Casimir bounds for a Heisenberg magnet on two tetrahedra that share an edge

Site i has spin sᵢ and spin vector Sᵢ (ħ = 1). Enclose the lowest eigenvalue E₀ of
  (a) H = S₁·S₂ + 2S₁·S₃ + 2S₁·S₄ + S₂·S₃ + 4S₂·S₄ + S₃·S₄ + S₃·S₅ + S₃·S₆ + 4S₄·S₅ + 4S₄·S₆ + 2S₅·S₆, with all spins 1
  (b) H = 3S₁·S₂ + 4S₁·S₃ + 4S₁·S₄ + 4S₂·S₃ + 4S₂·S₄ + 4S₃·S₄ + 4S₃·S₅ + 4S₃·S₆ + 4S₄·S₅ + 4S₄·S₆ + 3S₅·S₆, with all spins 1

(a) Giving each term its own lowest eigenvalue, E₀ ≥ −46. Larger blocks can do better, and the addition of angular momenta solves some of them.

If the spins of two groups of sites add up to p ≥ q, the scalar product of their spin vectors is at least −q(p + 1). Allowing stars (a site with some of its neighbours), write H as the sum of the left sides in
  2S₅·S₆ ≥ −2·1·2 = −4
  S₁·(S₂ + S₃) ≥ −1·3 = −3
  S₃·(S₁ + S₂ + S₄ + S₅ + S₆) ≥ −1·6 = −6
  2S₄·(S₂ + S₅ + S₆) ≥ −2·1·4 = −8
  2S₄·(S₁ + S₂ + S₅ + S₆) ≥ −2·1·5 = −10
The shared terms add up: 1 + 1 = 2 for S₁·S₃; 2 + 2 = 4 for S₂·S₄, S₄·S₅, S₄·S₆. So E₀ ≥ −31.

Over all pairs of a group with total spin S, Σ Sᵢ·Sⱼ = [S(S+1) − Σ sᵢ(sᵢ+1)]/2. Allowing fully connected groups, write H as the sum of the left sides in
  S₁·S₃ ≥ −1·2 = −2
  2S₄·(S₂ + S₅ + S₆) ≥ −8
  S₄·(S₁ + S₂ + S₅ + S₆) ≥ −1·5 = −5
  S₁·S₂ + S₁·S₃ + S₁·S₄ + S₂·S₃ + S₂·S₄ + S₃·S₄ ≥ (0 − 4·2)/2 = −4
  S₃·S₅ + S₃·S₆ + S₅·S₆ ≥ (0 − 3·2)/2 = −3
  S₄·S₅ + S₄·S₆ + S₅·S₆ ≥ −3
Here 1 + 1 = 2 for S₁·S₃, S₁·S₄, S₅·S₆; 2 + 1 + 1 = 4 for S₂·S₄, S₄·S₅, S₄·S₆. So E₀ ≥ −25. Allowing bipartite blocks (two groups with every bond between them) gains nothing.

For an upper bound, take the state with
  S₁ + S₂ + S₅ + S₆ (spin 4) and S₃ + S₄ (spin 2) coupled to spin 2 up, with scalar product −10 and ⟨S₁ᶻ⟩ = ⟨S₂ᶻ⟩ = ⟨S₅ᶻ⟩ = ⟨S₆ᶻ⟩ = 5/6, ⟨S₃ᶻ⟩ = ⟨S₄ᶻ⟩ = −2/3
In a group of sites at its largest spin p, Sᵢ acts as sᵢ/p times the group's spin, and an inner bond gives sᵢsⱼ. The moments follow from a rule: if spins p and q are coupled to total spin S with Sᶻ = S, the first has the mean z component [S(S+1) + p(p+1) − q(q+1)]/(2S + 2). This gives ⟨H⟩ = 1 + 2·(−5/4) + 2·(−5/4) − 5/4 + 4·(−5/4) + 1 − 5/4 − 5/4 + 4·(−5/4) + 4·(−5/4) + 2 = −79/4 = −19.75.

Hence −25 ≤ E₀ ≤ −19.75, a gap of 27% of the trial energy's depth below the spectrum's mean (at 0). Numerically (uncertified) E₀ ≈ −20.1805, so the lower bound has 92% of the slack.

(b) Term by term, E₀ ≥ −84.

Allowing stars, write H as the sum of the left sides in
  (3/2)S₁·(S₂ + S₃ + S₄) ≥ −(3/2)·1·4 = −6
  (3/2)S₂·(S₁ + S₃ + S₄) ≥ −6
  (5/2)S₃·(S₁ + S₂ + S₄ + S₅ + S₆) ≥ −(5/2)·1·6 = −15
  S₄·(S₁ + S₂ + S₅ + S₆) ≥ −5
  (3/2)S₄·(S₁ + S₂ + S₃ + S₅ + S₆) ≥ −(3/2)·1·6 = −9
  (3/2)S₅·(S₃ + S₄ + S₆) ≥ −6
  (3/2)S₆·(S₃ + S₄ + S₅) ≥ −6
Here 3/2 + 3/2 = 3 for S₁·S₂, S₅·S₆; 3/2 + 5/2 = 4 for S₁·S₃, S₂·S₃; 3/2 + 1 + 3/2 = 4 for S₁·S₄, S₂·S₄; 5/2 + 3/2 = 4 for S₃·S₄, S₃·S₅, S₃·S₆; 1 + 3/2 + 3/2 = 4 for S₄·S₅, S₄·S₆. So E₀ ≥ −53.

Allowing fully connected groups, write H as the sum of the left sides in
  2(−S₃·S₄) ≥ −2
  S₃·(S₁ + S₂ + S₅ + S₆) ≥ −5
  S₄·(S₁ + S₂ + S₅ + S₆) ≥ −5
  3[S₁·S₂ + S₁·S₃ + S₁·S₄ + S₂·S₃ + S₂·S₄ + S₃·S₄] ≥ 3(0 − 4·2)/2 = −12
  3[S₃·S₄ + S₃·S₅ + S₃·S₆ + S₄·S₅ + S₄·S₆ + S₅·S₆] ≥ −12
Here −2 + 3 + 3 = 4 for S₃·S₄; 1 + 3 = 4 for S₁·S₃, S₂·S₃, S₃·S₅, S₃·S₆, S₁·S₄, S₂·S₄, S₄·S₅, S₄·S₆. So E₀ ≥ −36. Allowing bipartite blocks gains nothing.

For an upper bound, take the state with
  S₁ + S₂ + S₅ + S₆ (spin 4) and S₃ + S₄ (spin 2) coupled to spin 2 up, with scalar product −10 and ⟨S₁ᶻ⟩ = ⟨S₂ᶻ⟩ = ⟨S₅ᶻ⟩ = ⟨S₆ᶻ⟩ = 5/6, ⟨S₃ᶻ⟩ = ⟨S₄ᶻ⟩ = −2/3
This gives ⟨H⟩ = 3 + 4·(−5/4) + 4·(−5/4) + 4·(−5/4) + 4·(−5/4) + 4 + 4·(−5/4) + 4·(−5/4) + 4·(−5/4) + 4·(−5/4) + 3 = −30.

Hence −36 ≤ E₀ ≤ −30, a gap of 20% of the trial energy's depth below the spectrum's mean (at 0). Numerically E₀ ≈ −30.0000, so the lower bound has all of the slack.